Band minimum with Raman-type spin–orbit coupling, in a centred rectangular lattice with plane group c2mm

A spin-½ particle in the infinite plane has H = p² + 1.5 p₁σy + 0.2 σz + V, where p₁ and p₂ are the components of −i∇ along ∇x and across it (on the side of ∇y), and

V = −C₁ − 0.5 C₂
C₁ = cos x cos y
C₂ = cos 2x

The coordinates are the phases bᵢ·r of the conventional cell's reciprocal basis, so ∇² = ∂x² + 0.75∂y², with energies in units of ħ²b₁²/2m. Reciprocal vectors G = (h, j) have integer entries with h + j even, and |G|² = h² + 0.75j². Bound its least energy E₁ over all Bloch vectors.

Bounds are rounded outwards (lower ones down, upper ones up), and squared distances are rounded up. Percentages come from the printed numbers.

Term by term, V ≥ v = −(1×1 + 0.5×1) = −1.5. First bound E₀, the least energy of p² + V, whose eigenfunction is positive and so fully symmetric.

function | t = p² | mean square
f₁ = 1 | 0 | 1
f₂ = cos x cos y | 1.75 | 1/4
f₃ = cos 2y | 3 | 1/2
f₄ = cos 2x | 4 | 1/2
f₅ = cos 2x cos 2y | 7 | 1/4
f₆ = cos 3x cos y | 9.75 | 1/4

C₁f₁ = f₂
C₂f₁ = f₄
Vf₁ = −f₂ − 0.5 f₄
C₁f₂ = (1/4) f₁ + (1/4) f₃ + (1/4) f₄ + (1/4) f₅
C₂f₂ = (1/2) f₂ + (1/2) f₆
Vf₂ = −0.25 f₁ − 0.25 f₂ − 0.25 f₃ − 0.25 f₄ − 0.25 f₅ − 0.25 f₆

Orthogonal to f₁ and f₂, p² + V ≥ t + v ≥ 3 − 1.5 = 1.5. So E = −0.233 is a lower bound if the Schur complement of p² + V − E on f₁ and f₂ is nonnegative. Each other function lowers that by at most the product of its couplings over t + v − E, which leaves [[a, b], [b, c]], with
a = 0.233 − 0.125/2.733 ≥ 0.1872
c = 0.43325 − 0.03125/1.733 − 0.03125/2.733 − 0.015625/5.733 − 0.015625/8.483 ≥ 0.3992
|b| = |−0.25 − 0.0625/2.733| ≤ 0.2729
As a > 0 and ac ≥ b², E₀ ≥ −0.233. From above, f₁ + u f₂ has energy (−0.5 u + 0.375 u²)/(1 + 0.25 u²), and u = 0.61 gives E₀ ≤ −0.151. More functions give −0.2043 ≤ E₀ ≤ −0.2042.

Without V the least energy is min [p² − √(2.25 p² + 0.04)] = −2089/3600, so E₁ ≥ −2.081. Multiplying the minimizing spinor plane wave by that eigenfunction gives E₁ ≤ E₀ − 2089/3600 ≤ −0.784. Completing squares, H = (p₁ + 0.75σy)² + p₂² − 0.5625 + 0.2σz + V. A gauge field, even a matrix one, can't bring the kinetic energy below that of the spinor's modulus, so this diamagnetic inequality gives E₁ ≥ E₀ − 0.5625 − 0.2 ≥ −0.967. Or give a share s of p² to the spin terms and the rest to V, and add the two parts' least energies. These rows include the best of s = 0.1, 0.2, …, 0.9:

s | spin part ≥ | lattice part ≥ | E₁ ≥
0.5 | −1.134 | −0.409 | −1.543
0.7 | −0.817 | −0.599 | −1.416
0.9 | −0.641 | −0.951 | −1.592

V's symmetries, with the spin turned to match and time reversed for each reflection, leave 1/4 of the zone, a quadrilateral with corners Γ = (0, 0), (0, 1), (7/8, 0) and (1/8, 1). Keep 82 spinor waves, and use H ≥ p² − 1.5 |p| − 1.7 on the rest, with |p| ≥ |G| − max |k|, in a Schur complement at energy 0.8, to get a lower matrix. Cut the domain into cells, and let μ be the lower matrix's least eigenvalue at k, which is at most the lowest band there. For any point c, μ − |k − c|² is concave in k, so its least value at the corners bounds the whole cell. With rounded entries, eight triangles give E₁ ≥ −0.840:

corners | μ there | c | squared distance to c | least difference
Γ, (0, 1/2), (1/16, 1/2) | −0.605, −0.690, −0.691 | (0.04, 0.36) | 0.099, 0.017, 0.016 | −0.707
Γ, (7/16, 0), (1/2, 1/2) | −0.605, −0.743, −0.695 | (0.38, 0.2) | 0.175, 0.034, 0.082 | −0.780
Γ, (1/2, 1/2), (1/16, 1/2) | −0.605, −0.695, −0.691 | (0.29, 0.32) | 0.161, 0.069, 0.077 | −0.768
(0, 1/2), (0, 1), (1/16, 1/2) | −0.690, −0.792, −0.691 | (0.01, 0.88) | 0.109, 0.011, 0.112 | −0.803
(1/16, 1/2), (0, 1), (1/8, 1) | −0.691, −0.792, −0.799 | (0.09, 0.89) | 0.115, 0.018, 0.011 | −0.810
(1/16, 1/2), (1/2, 1/2), (1/8, 1) | −0.691, −0.695, −0.799 | (0.25, 0.83) | 0.117, 0.145, 0.038 | −0.840
(7/16, 0), (11/16, 1/4), (1/2, 1/2) | −0.743, −0.768, −0.695 | (0.58, 0.17) | 0.042, 0.017, 0.089 | −0.785
(7/16, 0), (7/8, 0), (11/16, 1/4) | −0.743, −0.799, −0.768 | (0.72, 0) | 0.080, 0.025, 0.048 | −0.824

Ritz's value at (49/64, 0), found by the bisection below, gives E₁ ≤ −0.80333. The slack is the distance to the best upper bound, as a share of E₀ − E₁ ≈ 0.599. Now bisect the worst cell repeatedly, each half keeping its parent's bound if that is better. Here the corner values and distances aren't rounded.

method | E₁ ≥ | slack | time
diamagnetic | −0.967 | 27% | –
sharing, s = 0.7 | −1.416 | 102% | –
two triangles | −1.127 | 54% | 13 ms
eight triangles | −0.837 | 5.6% | 78 ms
30 triangles | −0.80345 | 0.020% | 0.3 s

So −0.80345 ≤ E₁ ≤ −0.80333. At Γ the band is at least −0.605, so the minimum isn't there. The spin terms gain between 1.03 and 1.04 times what they do without V. At other couplings:

spin–orbit terms times | E₀ − E₁ | without V | a near-best k
0.5 | [0.235, 0.236] | 0.212 | (0.19, 0)
1 | [0.599, 0.600] | 0.580 | (0.77, 0)
1.5 | [1.295, 1.296] | 1.274 | (0, 1.00)